The order of the low levels of BeHeH⁵⁺ (line with spacings R and 3R/2, R = 1 bohr)

Two electrons move in the continuum around fixed nuclei: Be, H and He lie on a line in that order, with spacings R and 3R/2, where R = 1. In atomic units Ĥ = h₁ + h₂ + 1/r₁₂, with h = −∇²/2 − 4/r_Be − 1/r_H − 2/r_He. Energies omit the nuclear repulsion, 4/1 + 2/1.5 + 8/2.5 ≈ 8.533. The point group is C∞v, of whose rotations about the z axis only multiples of 45° are used to sort the states. Levels are numbered 1¹Σ⁺, 2¹Σ⁺, … in each sector. How much of their order can be proved?

Bounds are rounded outwards (lower ones down, upper ones up). Gaps come from the printed numbers.

The states of h below −1.6 are counted by the eigenvalues above 1 of its Birman–Schwinger kernel. Expanding that in 1518 Sturmians, with a bound on the rest, shows that eigenvalue number 19 is at most 0.954, so there are only 18: 8×σ + 4×π + δ. Gaussian orbitals |i⟩ approximate those, and 5×σ + 2×π more allow for correlation. Bounds on their residuals prove h ≥ Σ eᵢ|i⟩⟨i| − 1.6(1 − P), where P projects on all 27. These are the main ones used below, with their radius about the centre of charge, their mean inverse distance from each kind of centre (which shows where they sit) and their e:

orbital | √⟨r²⟩ | ⟨1/r_Be⟩ | ⟨1/r_H⟩ | ⟨1/r_He⟩ | e
1σ | 0.939 | 3.98 | 1.03 | 0.40 | −9.818
2σ | 1.16 | 0.87 | 1.46 | 1.04 | −4.766
3σ | 1.58 | 0.73 | 1.01 | 1.65 | −3.970
1π | 1.37 | 1.06 | 0.85 | 0.43 | −3.581
4σ | 1.9 | 1.07 | 0.60 | 0.34 | −3.196
2π | 1.9 | 0.58 | 0.65 | 0.64 | −2.474
5σ | 2.2 | 0.58 | 0.71 | 0.48 | −2.263

Without repulsion a configuration has its bare energy, the sum of its e. A state with an electron outside P is only known to lie above −9.818 − 1.6 = −11.418, a ceiling on every bound from these orbitals. Bazley's projection restores part of the repulsion: by Cauchy–Schwarz, 1/r₁₂ is at least the operator that is (Q r₁₂ Q)⁻¹ on a set Q of configurations and 0 elsewhere, so that replacement lowers every level. Here Q holds all 729 products, and the true Ĥ in the same space gives upper bounds (22 s). Each gap is relative to the level's distance below the one-electron ion at −9.817.

level | leading configuration (uncertified) | its bare energy | lower | upper | gap
1¹Σ⁺ | (1σ)² 98% | −9.818 − 9.818 = −19.636 | −17.514 | −17.288 | 3.0%
1³Σ⁺ | 1σ 2σ 90% | −9.818 − 4.766 = −14.584 | −13.928 | −13.921 | 0.17%
2¹Σ⁺ | 1σ 2σ 83% | −9.818 − 4.766 = −14.584 | −13.890 | −13.873 | 0.42%
2³Σ⁺ | 1σ 3σ 88% | −9.818 − 3.970 = −13.788 | −13.117 | −13.101 | 0.49%
3¹Σ⁺ | 1σ 3σ 80% | −9.818 − 3.970 = −13.788 | −13.011 | −12.958 | 1.7%
1³Π | 1σ 1π 95% | −9.818 − 3.581 = −13.399 | −12.535 | −12.511 | 0.89%
1¹Π | 1σ 1π 90% | −9.818 − 3.581 = −13.399 | −12.471 | −12.426 | 1.7%
3³Σ⁺ | 1σ 4σ 96% | −9.818 − 3.196 = −13.014 | −12.226 | −12.207 | 0.79%
4¹Σ⁺ | 1σ 4σ 90% | −9.818 − 3.196 = −13.014 | −12.139 | −12.086 | 2.3%
2³Π | 1σ 2π 93% | −9.818 − 2.474 = −12.292 | −11.770 | −11.743 | 1.4%
2¹Π | 1σ 2π 88% | −9.818 − 2.474 = −12.292 | −11.749 | −11.708 | 2.2%
4³Σ⁺ | 1σ 5σ 83% | −9.818 − 2.263 = −12.081 | −11.598 | −11.579 | 1.1%
5¹Σ⁺ | 1σ 5σ 80% | −9.818 − 2.263 = −12.081 | −11.589 | −11.561 | 1.6%

The same calculation puts every other level at −11.418 or above, so exactly 5·1 + 2·2 + 4·3 + 2·6 = 33 states lie lower, counting each level's spin and spatial degeneracy. The proved order is 1¹Σ⁺ < 1³Σ⁺ < 2¹Σ⁺ < 2³Σ⁺ < 3¹Σ⁺ < 1³Π < 1¹Π < 3³Σ⁺ < 4¹Σ⁺ < {2³Π, 2¹Π} < {4³Σ⁺, 5¹Σ⁺}, with overlapping enclosures in braces.

Separate Temple–Lehmann bounds with correlated Gaussians narrow 1¹Σ⁺ to [−17.3028590, −17.3028261], 1³Σ⁺ to [−13.922818, −13.922479] and 1³Π to [−12.516688, −12.515890].

Where one configuration makes up at least half of both a triplet and a singlet of the same symmetry, the best of these enclosures test Hund's rule. The means are those of the pure configuration in each spin:

configuration | levels | ⟨r₁₂⟩ | ⟨1/r₁₂⟩ | singlet − triplet | lower level
1σ 2σ | 1³Σ⁺, 2¹Σ⁺ | 1.63, 1.58 | 0.753, 0.880 | [0.032479, 0.049818] | triplet
1σ 3σ | 2³Σ⁺, 3¹Σ⁺ | 2.07, 2.04 | 0.635, 0.740 | [0.090, 0.159] | triplet
1σ 1π | 1³Π, 1¹Π | 1.27, 1.19 | 0.950, 1.10 | [0.044890, 0.090688] | triplet
1σ 4σ | 3³Σ⁺, 4¹Σ⁺ | 1.41, 1.37 | 0.846, 1.02 | [0.068, 0.140] | triplet
1σ 2π | 2³Π, 2¹Π | 2.19, 2.18 | 0.556, 0.588 | [−0.006, 0.062] | undecided
1σ 5σ | 4³Σ⁺, 5¹Σ⁺ | 2.21, 2.21 | 0.560, 0.577 | [−0.010, 0.037] | undecided